A lower bound from overlapping impurity models for a C₉H₉ radical with one triangle in the Hubbard model

The molecule is C₉H₉, with the SMILES [CH2]C(=C)C(=C)C=C1C=C1. Its nine carbons, numbered in that order, have one π orbital each, and the nine bonds are 1–2–3, 4–5, 6–7–8–9, 2–4, 4–6 and 7–9. The Hamiltonian is H = −t Σ hᵢⱼ + U Σ nᵢ↑nᵢ↓, where hᵢⱼ = Σσ (c†ᵢσ cⱼσ + h.c.) hops along a bond. Here t = 1 and U = 4, so energies are in units of t.

We bound E₀, the lowest energy of this finite lattice model with nine π electrons, by writing H as small impurity models plus free electrons.

Bounds are rounded outwards (lower ones down, upper ones up). Gaps and their percentages come from the printed numbers.

The Hückel levels are −2.280, −1.901, −1, −0.185, 0, 0.822, 1, 1.458 and 2.086, so nine free electrons leave an open shell, with one in the orbital at 0. The best determinant found gives −3.788 and a Lanczos vector of spin 1/2 over 15,876 determinants gives E₀ ≤ −4.771. The difference, 0.983, serves as the correlation energy.

Let P be the spin-summed density matrix of free electrons at a temperature τ. For τ = 1, the best of seven tried for single atoms, the chemical potential is 0.05 and the occupations, each rounded from its full value, are 1.82, 1.75, 1.48, 1.11, 1.02, 0.63, 0.56, 0.39 and 0.23. In P, atom i is tied to just one other orbital, its bath fᵢ ∝ Σ Pᵢⱼcⱼ over j ≠ i. Since 4n↑n↓ = 2(n − 1)² + 2(n − 1), we take from H, for each atom, the two-orbital piece 2(nᵢ − 1)² − vΣσ(c†ᵢσfᵢσ + h.c.) + a(nᵢ − 1) + b(Σσ f†ᵢσfᵢσ − 1), with fᵢ normalized. What remains has no interaction, and the lowest energies of all the parts add up to a lower bound, although the fᵢ overlap. A piece's lowest energy is taken over all electron numbers. Below, fᵢ is row i of 100P, rounded and without its smallest entries, for the first of the equivalent atoms; v, a and b are tuned; and the slack is the piece's mean in the symmetry-averaged trial state less its bound.

atoms | fᵢ ∝ | v | a | b | energy ≥ | slack
1, 3 | 41c₂ − 3c₅ − 3c₆ | 0.34 | −0.39 | −0.15 | −0.2134 | 0.097
2 | 41c₁ + 41c₃ + 36c₄ − 2c₇ | 0.93 | −0.12 | −0.04 | −1.1124 | 0.171
4 | 41c₅ + 38c₆ + 36c₂ − 2c₈ − 2c₉ | 0.63 | −0.12 | −0.05 | −0.6090 | 0.144
5 | 41c₄ − 3c₁ − 3c₃ − 3c₇ | 0.48 | −0.35 | −0.14 | −0.3889 | 0.064
6 | 38c₄ + 38c₇ − 3c₁ − 3c₃ − 3c₈ − 3c₉ | 0.64 | −0.4 | −0.15 | −0.6290 | 0.129
7 | 38c₆ + 38c₈ + 38c₉ − 3c₅ − 2c₂ | 0.61 | −0.12 | −0.44 | −0.5907 | 0.122
8, 9 | 41c₉ + 38c₇ − 3c₆ − 2c₄ | 0.57 | −0.02 | −0.4 | −0.5295 | 0.087

The 9 pieces add up to at least −4.8158. H's one-body matrix less theirs has eigenvalues e = 0.034, 0.314, 0.389, 0.390, 0.391, 0.396, 0.400, 0.605 and 0.932, and the remainder is Σ e(n − 1) over those orbitals. With 9 electrons Σ e(n − 1) is at least −1.207, so E₀ ≥ −1.207 − 4.8158 = −6.0228. The 9 pieces' slacks add up to 0.998, which is 80% of the 1.2518 between this and the upper bound.

With P unrounded, τ sets how far the baths reach. A piece can also be a bond with its baths (orthogonalized to it and each other), any one-body terms and tuned shares of U. Each bound is found and verified in about 0.3 s for atoms and 1.4 s for bonds, and gaps are shares of the correlation energy.

τ | neighbours' share of Σ Pᵢⱼ², i ≠ j | E₀ ≥ from 9 atoms | gap | E₀ ≥ from 9 bonds | gap
0.1 | 90% | −6.232 | 149% | −5.193 | 43%
0.2 | 92% | −6.155 | 141% | −5.196 | 43%
0.3 | 94% | −6.086 | 134% | −5.192 | 43%
0.5 | 97% | −6.045 | 130% | −5.123 | 36%
0.7 | 99% | −6.024 | 127% | −5.057 | 29%
1 | 99.5% | −6.019 | 127% | −5.033 | 27%
2 | >99.9% | −6.060 | 131% | −5.074 | 31%

At τ = 1, the 10 connected triples with their baths (up to six orbitals, 34 s) give E₀ ≥ −4.865, a gap of 9.6%. Without baths, the bounds and gaps are −10.266 (559%) for atoms, −8.307 (360%) for bonds, −5.907 (116%) for triples and −5.004 (24%) for connected sets of four. At best, −4.865 ≤ E₀ ≤ −4.771. At other U, the best of those temperatures give:

U | best determinant | E₀ ≤ | τ | E₀ ≥ from atoms | gap | τ | E₀ ≥ from bonds | gap
0.5 | −9.6371 | −9.6733 | 0.1 | −9.8149 | 391% | 0.1 | −9.6952 | 60%
1 | −8.558 | −8.704 | 0.1 | −9.029 | 223% | 0.1 | −8.765 | 42%
2 | −6.484 | −7.043 | 0.2 | −7.761 | 128% | 0.5 | −7.214 | 31%
8 | −1.975 | −2.711 | 2 | −3.907 | 163% | 2 | −2.934 | 30%